Eleven impenetrable particles of unequal masses

Point particles of masses 3, 6, 3, 3, 6, 3, 3, 6, 3, 2 and 6 keep that order in a hard box of length 1. H = −Σ(1/mᵢ)∂ᵢ², and ψ vanishes at every contact, so this is a billiard in an 11-simplex. Bound its ground energy E, in units of π².

Bounds are rounded outwards (lower ones down, upper ones up). Percentages come from the printed bounds.

Equal masses m are free fermions with E = 506/m, and adding mass lowers E, so 253/3 ≤ E ≤ 253.

Let s₀, …, s₁₁ be the gaps. Their product φ is positive, and its local energy Hφ/φ, whose minimum is a lower bound (Barta), is 2/(3s₀s₁) + 1/(3s₁s₂) + 2/(3s₂s₃) + 2/(3s₃s₄) + 1/(3s₄s₅) + 2/(3s₅s₆) + 2/(3s₆s₇) + 1/(3s₇s₈) + 2/(3s₈s₉) + 1/(s₉s₁₀) + 1/(3s₁₀s₁₁). Apply AM–GM with the weights (8, 3, 6, 6, 4, 6, 6, 4, 6, 7, 5)/61. The resulting monomial is least at s = (8, 11, 9, 12, 10, 10, 12, 10, 10, 13, 12, 5)/122, so π²E ≥ 8×61³/(5⁵·8⁸·9⁹·10⁴⁰·11¹¹·12³⁶·13¹³·14⁷·18³³·24¹⁶·30⁵)^(1/61), or E ≥ 86.44.

Dropping the kinetic energy of every (k + 1)-th particle turns it into a wall that may stand anywhere. A block between walls costs e/length², and by Hölder the blocks together cost at least (Σ∛e)³. Unequal blocks are triangles and tetrahedra, certified by finite elements. Their e and all cube roots are rounded down.

k | frozen particles | blocks' masses and e | cost
1 | 1, 3, 5, 7, 9, 11 | (6) 1/6; (3) 1/3; (3) 1/3; (6) 1/6; (2) 1/2 | (0.550 + 0.693 + 0.693 + 0.550 + 0.793)³ ≥ 35.25
1 | 2, 4, 6, 8, 10 | (3) 1/3; (3) 1/3; (6) 1/6; (3) 1/3; (3) 1/3; (6) 1/6 | (0.693 + 0.693 + 0.550 + 0.693 + 0.693 + 0.550)³ ≥ 58.05
2 | 1, 4, 7, 10 | (6, 3) 1.214; (6, 3) 1.214; (6, 3) 1.214; (6) 1/6 | (1.066 + 1.066 + 1.066 + 0.550)³ ≥ 52.65
2 | 2, 5, 8, 11 | (3) 1/3; (3, 3) 5/3; (3, 3) 5/3; (3, 2) 2.062 | (0.693 + 1.185 + 1.185 + 1.272)³ ≥ 81.46
2 | 3, 6, 9 | (3, 6) 1.214; (3, 6) 1.214; (3, 6) 1.214; (2, 6) 1.555 | (1.066 + 1.066 + 1.066 + 1.158)³ ≥ 82.65
3 | 1, 5, 9 | (6, 3, 3) 3.752; (3, 3, 6) 3.752; (2, 6) 1.555 | (1.553 + 1.553 + 1.158)³ ≥ 77.52
3 | 2, 6, 10 | (3) 1/3; (3, 3, 6) 3.752; (3, 6, 3) 3.907; (6) 1/6 | (0.693 + 1.553 + 1.575 + 0.550)³ ≥ 83.51
3 | 3, 7, 11 | (3, 6) 1.214; (3, 6, 3) 3.907; (6, 3, 2) 4.415 | (1.066 + 1.575 + 1.640)³ ≥ 78.45
3 | 4, 8 | (3, 6, 3) 3.907; (6, 3, 3) 3.752; (3, 2, 6) 4.358 | (1.575 + 1.553 + 1.633)³ ≥ 107.9

Each particle moves in k of its k + 1 rows, so E ≥ 35.25 + 58.05 ≥ 93.30, E ≥ (52.65 + 81.46 + 82.65)/2 ≥ 108.3 and E ≥ (77.52 + 83.51 + 78.45 + 107.9)/3 ≥ 115.7. From above, try Πsᵃ, with a power a for each gap.

gap | adjacent Σ1/m | a | Σ(1/m)/(2a − 1) | mean s
s₀ | 1/3 | 5/4 | 2/9 | 3.5/47 = 0.074
s₁ | 1/3 + 1/6 = 1/2 | 3/2 | 1/4 | 4/47 = 0.085
s₂ | 1/6 + 1/3 = 1/2 | 3/2 | 1/4 | 4/47 = 0.085
s₃ | 1/3 + 1/3 = 2/3 | 3/2 | 1/3 | 4/47 = 0.085
s₄ | 1/3 + 1/6 = 1/2 | 3/2 | 1/4 | 4/47 = 0.085
s₅ | 1/6 + 1/3 = 1/2 | 3/2 | 1/4 | 4/47 = 0.085
s₆ | 1/3 + 1/3 = 2/3 | 3/2 | 1/3 | 4/47 = 0.085
s₇ | 1/3 + 1/6 = 1/2 | 3/2 | 1/4 | 4/47 = 0.085
s₈ | 1/6 + 1/3 = 1/2 | 3/2 | 1/4 | 4/47 = 0.085
s₉ | 1/3 + 1/2 = 5/6 | 7/4 | 1/3 | 4.5/47 = 0.096
s₁₀ | 1/2 + 1/6 = 2/3 | 3/2 | 1/3 | 4/47 = 0.085
s₁₁ | 1/6 | 1 | 1/6 | 3/47 = 0.064

With Σ(2a + 1) = 47 and the fourth column's sum, Dirichlet's integral gives π²E ≤ 46×45×(29/9)/4. A polynomial factor improves on it:

degree | terms | E ≤ | excess over 115.7 | time
0 | 1 | 169.0 | 46% | 10 ms
1 | 12 | 167.8 | 45% | 10 ms
2 | 78 | 155.2 | 34% | 30 ms
3 | 364 | 152.1 | 31% | 0.5 s

So 115.7 ≤ E ≤ 152.1, where the lower bound is that of k = 3. The last trial state has the mean gaps (0.071, 0.082, 0.083, 0.090, 0.083, 0.083, 0.091, 0.084, 0.084, 0.099, 0.090, 0.059), which as rounded add up to 0.999.